Casimir bounds for Mn₁₆ as a trivalent cage of 2 quadrilaterals and 8 pentagons

Sites 1, 2, 3, 4, 13, 14, 15, 16 are Mn⁴⁺ (s = 3/2); sites 5…12 are Mn³⁺ (s = 2). H = Σ J Sᵢ·Sⱼ over 24 bonds (model values, cm⁻¹):
J = 30 on 1–2, 1–4, 1–7, 2–3, 2–9, 3–4, 3–11, 4–5, 6–14, 8–15, 10–16, 12–13, 13–14, 13–16, 14–15, 15–16
J = 4 on 5–6, 5–12, 6–7, 7–8, 8–9, 9–10, 10–11, 11–12
Bound E₀, the lowest of its 2.6×10¹⁰ energies, by splitting H into solvable pieces.

Bounds are rounded outwards (lower ones down, upper ones up). Gaps, the slack and its shares come from the printed numbers.

If H is a sum of pieces, E₀ is at least the sum of their lowest eigenvalues. S(A) sums the spins on the sites A, so S(A)² = Σ s(s+1) + 2Σ Sᵢ·Sⱼ. Two such spins of sizes a and b, coupled to c (written a ⊗ b → c), have S(A)·S(B) = [c(c+1) − a(a+1) − b(b+1)]/2. Images are under the 16 symmetries generated by (2 4)(5 9)(6 8)(10 12)(13 16)(14 15), (1 2)(3 4)(5 11)(6 10)(7 9)(14 16) and (1 13)(2 16)(3 15)(4 14)(5 6)(7 12)(8 11)(9 10).

Minimizing each bond, E₀ ≥ −8×30×(3/2)×(3/2 + 1) − 8×30×(3/2)×(2 + 1) − 8×4×2×(2 + 1) = −2172. That would need S₅·S(4,6,12) = −4.5 − 2×6 = −16.5, below its minimum −13.

A star is a site with some of its neighbours. A linear program shares the couplings among stars:
  15 S₁·S(2,4,7) ≥ −15×(3/2)×(5 + 1) = −135 [8 images]
  2 S₅·S(4,6,12) ≥ −2×2×(11/2 + 1) = −26 [8 images]
  13 S₁·S₇ ≥ −13×(3/2)×(2 + 1) = −58.5; likewise S₂·S₉, S₃·S₁₁, S₄·S₅, S₆·S₁₄, S₈·S₁₅, S₁₀·S₁₆ and S₁₂·S₁₃
Pairs in several pieces get their full J: 2×15 = 30 on 1–2; 15 + 13 + 2 = 30 on 1–7; 2×2 = 4 on 5–6 (and pairs equivalent by symmetry). So E₀ ≥ −8×135 − 8×26 − 8×58.5 = −1756. Bicliques such as S(1,3)·S(2,4) gain nothing.

S(A)², S(B)² and S(A)·S(B) commute, so mixed pieces are solvable too, bonded or not:
  −0.2 S(1,7)·S(2,4,5,12) + 0.5 S(1,7)² is least at 1/2 ⊗ 7 → 15/2: −0.2×3.5 + 0.5×0.75 = −0.325 [16 images]
  −0.2 S(1,7)·S(2,9,10,11) + 0.5 S(1,7)² is least at 3/2 ⊗ 15/2 → 9: −0.2×11.25 + 0.5×3.75 = −0.375 [16 images]
  1.2 S₅·S(4,6,7,11,12) + 0.2 S(4,6,7,11,12)² is least at 2 ⊗ 11/2 → 7/2: 1.2×(−13) + 0.2×35.75 = −8.45 [8 images]
  −0.8 S₁·S(2,3,8,9) + 0.2 S(2,3,8,9)² is least at 3/2 ⊗ 3 → 9/2: −0.8×4.5 + 0.2×12 = −1.2 [16 images]
  −S(1,7)·S(2,4,5) + 1.4 S(1,7)² + 0.1 S(2,4,5)² is least at 1/2 ⊗ 2 → 5/2: −1 + 1.4×0.75 + 0.1×6 = 0.65 [16 images]
  18 S₁·S(2,4,7) + 2 S(2,4,7)² is least at 3/2 ⊗ 5 → 7/2: 18×(−9) + 2×30 = −102 [8 images]
  −5.6 S₁·S₃ ≥ −5.6×(3/2)×(3/2) = −12.6; likewise S₂·S₄, S₁₃·S₁₅ and S₁₄·S₁₆
Pairs in several pieces get their full J: 2×18 + 2×0.4 − 6×0.2 − 2×0.8 − 4×1 = 30 on 1–2; 2×4 + 4×0.2 − 4×0.8 − 5.6 = 0 on 1–3; 4 + 2×0.4 − 5×0.2 − 0.8 − 3×1 = 0 on 1–5; 2×0.4 − 0.8 = 0 on 1–6; 18 + 2×2.8 + 1.2 + 4×1 + 2×0.4 + 2×0.2 = 30 on 1–7; 0.4 − 2×0.2 = 0 on 1–10; 2×0.2 − 2×0.2 = 0 on 1–11; 2×1.2 + 4×0.4 = 4 on 5–6; 2×1.2 + 0.4 − 4×0.2 − 2×1 = 0 on 5–7; 2×0.4 − 4×0.2 = 0 on 5–8, 5–9 (and pairs equivalent by symmetry). Subtract the squares' s(s+1) terms, 81.6×3.75 + 68.8×6 = 718.8. So E₀ ≥ −16×0.325 − 16×0.375 − 8×8.45 − 16×1.2 + 16×0.65 − 8×102 − 4×12.6 − 718.8 = −1672.8.

Any state's mean energy bounds E₀ from above. A collinear state with 2, 4, 6, 7, 10, 11, 13, 15 down frustrates 5–12, 6–7, 8–9, 10–11 and gives −8×90 − 8×67.5 − 4×16 + 4×16 = −1260. In a coupled state Sᵢ acts as gᵢS(A) (projection theorem), with g = 1 at first. Joining A to B adds the energy K times the product S(A)·S(B), where K = Σ J gᵢgⱼ over the bonds between them:
  Align S(2,4,7) to 5: g = 3/10 for s = 3/2 and 2/5 for s = 2.
  Align S(3,5,9) to 11/2: g = 3/11 for s = 3/2 and 4/11 for s = 2.
  Align S(6,10,15) to 11/2: g = 3/11 for s = 3/2 and 4/11 for s = 2.
  Align S(12,14,16) to 5: g = 3/10 for s = 3/2 and 2/5 for s = 2.
  S(3,5,9) with S₁₁, 11/2 ⊗ 2 → 7/2: product (15.75 − 35.75 − 6)/2 = −13, K = 30×(3/11) = 90/11, energy −1170/11; g scales by (35.75 − 13)/15.75 = 13/9 and −4/9.
  S(12,14,16) with S₁₃, 5 ⊗ 3/2 → 7/2: product (15.75 − 30 − 3.75)/2 = −9, K = 30×(2/5) + 2×30×(3/10) = 30, energy −270; g scales by (30 − 9)/15.75 = 4/3 and −1/3.
  S(6,10,15) with S(12,13,14,16), 11/2 ⊗ 7/2 → 2: product (6 − 35.75 − 15.75)/2 = −22.75, K = 2×30×(4/11)×(2/5) + 2×30×(3/11)×(2/5) = 168/11, energy −3822/11; g scales by (35.75 − 22.75)/6 = 13/6 and −7/6.
  S₁ with S(3,5,9,11), 3/2 ⊗ 7/2 → 5: product (30 − 3.75 − 15.75)/2 = 5.25, K = 0, energy 0; g scales by (3.75 + 5.25)/30 = 3/10 and 7/10.
  S(1,3,5,9,11) with S(2,4,7), 5 ⊗ 5 → 0: product (0 − 30 − 30)/2 = −30, K = 2×30×(3/10)×(3/10) + 30×(3/10)×(2/5) + 2×30×(91/330)×(3/10) + 2×30×(3/10)×(182/495) = 1132/55, energy −6792/11.
  S(6,10,12…16) with S₈, 2 ⊗ 2 → 0: product (0 − 6 − 6)/2 = −6, K = 30×(13/22) = 195/11, energy −1170/11.
So E₀ ≤ −2×1170/11 − 270 − 3822/11 − 6792/11 = −15924/11, with S = 0.

method | certified E₀ | relative gap to −1509.8
24 bonds | ≥ −2172.0 | 44%
+ 64 stars | ≥ −1756.0 | 16%
+ 2 bicliques | ≥ −1756.0 | 16%
84 pieces as above | ≥ −1672.8 | 11%
best mixed pieces found on pairs, ≤ 6 connected sites, stars or bicliques (0.2 s) | ≥ −1654.2 | 9.6%
SDP, ⟨O†O⟩ ≥ 0 for O linear in the spins (13 moments, <0.1 s) | ≥ −2038.5 | 35%
SDP, O quadratic (529 moments, 1 s) | ≥ −1515.3 | 0.36%
collinear | ≤ −1260.0 | 17%
coupled | ≤ −1447.6 | 4.1%
matrix-product state (80 multiplets kept, S = 0, 4 s) | ≤ −1509.8 | 0

Uncertified ⟨Sᵢ·Sⱼ⟩, averaged over images, in the matrix-product state (coupled state in brackets): −2.38 (−2.59) on 1–2, −3.90 (−3.44) on 1–7, −0.12 (0.00) on 5–6. The last split's slack, −1509.8 + 1672.8 = 163, divides among its pieces by how far their means in that state (from unrounded correlations) exceed their minima:
piece | mean | minimum | share with images
−S(1,7)·S(2,4,5) + 1.4 S(1,7)² + 0.1 S(2,4,5)² | 3.8 | 0.65 | 31%
18 S₁·S(2,4,7) + 2 S(2,4,7)² | −98.5 | −102 | 17%
−0.8 S₁·S(2,3,8,9) + 0.2 S(2,3,8,9)² | 0.53 | −1.2 | 17%
−0.2 S(1,7)·S(2,4,5,12) + 0.5 S(1,7)² | 1.1 | −0.325 | 14%
−0.2 S(1,7)·S(2,9,10,11) + 0.5 S(1,7)² | 1.0 | −0.375 | 13%
−5.6 S₁·S₃ | −10.9 | −12.6 | 4%
1.2 S₅·S(4,6,7,11,12) + 0.2 S(4,6,7,11,12)² | −7.75 | −8.45 | 3%
Rounding makes the shares total 99%.